A lower bound from overlapping impurity models for a C₁₁H₇ anion with two squares and one heptagon in the Hubbard model

The neutral parent is C₁₁H₇, with the SMILES [CH]1C=C2C=CC2=CC2=C1C=C2. Its 11 carbons, numbered in that order, have one π orbital each, and the 13 bonds are 1–2–…–11, 1–9, 3–6 and 8–11. The Hamiltonian is H = −t Σ hᵢⱼ + U Σ nᵢ↑nᵢ↓, where hᵢⱼ = Σσ (c†ᵢσ cⱼσ + h.c.) hops along a bond. Here t = 1 and U = 2, so energies are in units of t.

We bound E₀, the lowest energy of this finite lattice model with 12 π electrons, by writing H as small impurity models plus free electrons.

Bounds are rounded outwards (lower ones down, upper ones up). Gaps and their percentages come from the printed numbers.

The Hückel levels are −2.447, −2.090, −1.380, −0.790, −0.356, 0, 0.346, 0.923, 1.190, 2.256 and 2.348, so 12 free electrons close a shell below a gap of 0.346. The best determinant found, which breaks spin symmetry with |n↑ − n↓| up to 0.42, gives −7.582 and a Lanczos vector of spin 0 over 213,444 determinants gives E₀ ≤ −8.282. The difference, 0.700, serves as the correlation energy.

Let P be the spin-summed density matrix of free electrons at a temperature τ. For τ = 0.3, the best of seven tried for single atoms, the chemical potential is 0.21 and the occupations, each rounded from its full value, are over 1.99 (×2), 1.99, 1.93, 1.73, 1.33, 0.77, 0.17, 0.07 and under 0.01 (×2). In P, atom i is tied to just one other orbital, its bath fᵢ ∝ Σ Pᵢⱼcⱼ over j ≠ i. Since 2n↑n↓ = (n − 1)² + (n − 1), we take from H, for each atom, the two-orbital piece (nᵢ − 1)² − vΣσ(c†ᵢσfᵢσ + h.c.) + a(nᵢ − 1) + b(Σσ f†ᵢσfᵢσ − 1), with fᵢ normalized. What remains has no interaction, and the lowest energies of all the parts add up to a lower bound, although the fᵢ overlap. A piece's lowest energy is taken over all electron numbers. Below, fᵢ is row i of 100P, rounded and without its smallest entries, for the first of the equivalent atoms; v, a and b are tuned; and the slack is the piece's mean in the symmetry-averaged trial state less its bound.

atoms | fᵢ ∝ | v | a | b | energy ≥ | slack
1, 2 | 61c₂ + 59c₉ − 24c₁₁ − 10c₄ + 7c₅ − 6c₇ − 5c₃ − 5c₆ − 4c₁₀ | 0.45 | −0.18 | 0.09 | −0.5420 | 0.075
3, 9 | 59c₂ + 46c₄ + 35c₆ − 14c₉ − 10c₅ + 8c₁₁ − 5c₁ − 5c₈ + 5c₁₀ | 0.34 | −0.08 | 0.2 | −0.3562 | 0.096
4, 10 | 59c₅ + 46c₃ − 24c₇ − 10c₁ − 10c₆ + 8c₈ + 5c₉ − 4c₂ − 3c₁₀ + 3c₁₁ | 0.37 | −0.05 | 0.27 | −0.4096 | 0.126
5, 11 | 59c₄ + 46c₆ − 24c₂ − 10c₃ − 10c₈ + 8c₉ + 7c₁ − 4c₇ − 4c₁₁ + 3c₁₀ | 0.28 | −0.14 | 0.13 | −0.2608 | 0.093
6, 8 | 60c₇ + 46c₅ + 35c₃ − 10c₄ − 10c₁₁ + 8c₁₀ − 7c₈ − 5c₁ − 5c₉ | 0.39 | 0.03 | 0.34 | −0.4474 | 0.159
7 | 60c₆ + 60c₈ − 24c₄ − 24c₁₀ − 6c₁ − 6c₂ − 4c₅ − 4c₁₁ | 0.5 | −0.58 | −0.34 | −0.6280 | 0.041

The 11 pieces add up to at least −4.66. H's one-body matrix less theirs has eigenvalues e = −1.773, −1.546, −0.411, 0.182, 0.190, 0.194, 0.197 (twice), 0.217, 1.054 and 1.199, and the remainder is Σ e(n − 1) over those orbitals, plus (U/2)(12 − 11) = 1. With 12 electrons Σ e(n − 1) is at least −6.029, so E₀ ≥ 1 − 6.029 − 4.66 = −9.689. The 11 pieces' slacks add up to 1.139, which is 81% of the 1.407 between this and the upper bound. The pieces take so much hopping that the gap at the Fermi level shrinks from 0.346 to almost nothing in the remainder.

With P unrounded, τ sets how far the baths reach. A piece can also be a bond with its baths (orthogonalized to it and each other), any one-body terms and tuned shares of U. Each bound is found and verified in about 0.1 s for atoms and 0.6 s for bonds, and gaps are shares of the correlation energy.

τ | neighbours' share of Σ Pᵢⱼ², i ≠ j | E₀ ≥ from 11 atoms | gap | E₀ ≥ from 13 bonds | gap
0.1 | 81% | −9.828 | 221% | −9.032 | 107%
0.2 | 86% | −9.702 | 203% | −9.042 | 109%
0.3 | 90% | −9.674 | 199% | −9.025 | 106%
0.5 | 95% | −9.708 | 204% | −8.963 | 97%
0.7 | 97% | −9.804 | 217% | −8.929 | 92%
1 | 99% | −9.945 | 238% | −8.929 | 92%
2 | 99.8% | −10.091 | 258% | −8.995 | 102%

At τ = 1, the 19 connected triples with their baths (up to six orbitals, 30 s) give E₀ ≥ −8.654, a gap of 53%. Without baths, the bounds and gaps are −12.126 (549%) for atoms, −11.031 (393%) for bonds, −10.141 (266%) for triples and −9.314 (147%) for connected sets of four. At best, −8.654 ≤ E₀ ≤ −8.282. At other U, the best of those temperatures give:

U | best determinant | E₀ ≤ | τ | E₀ ≥ from atoms | gap | τ | E₀ ≥ from bonds | gap
0.5 | −12.4711 | −12.5191 | 0.1 | −12.7110 | 400% | 0.1 | −12.6065 | 182%
1 | −10.819 | −11.010 | 0.1 | −11.557 | 286% | 0.1 | −11.245 | 123%
4 | −2.590 | −3.859 | 1 | −6.330 | 195% | 1 | −4.915 | 83%
8 | 3.778 | 2.444 | 2 | −0.762 | 240% | 2 | 0.890 | 116%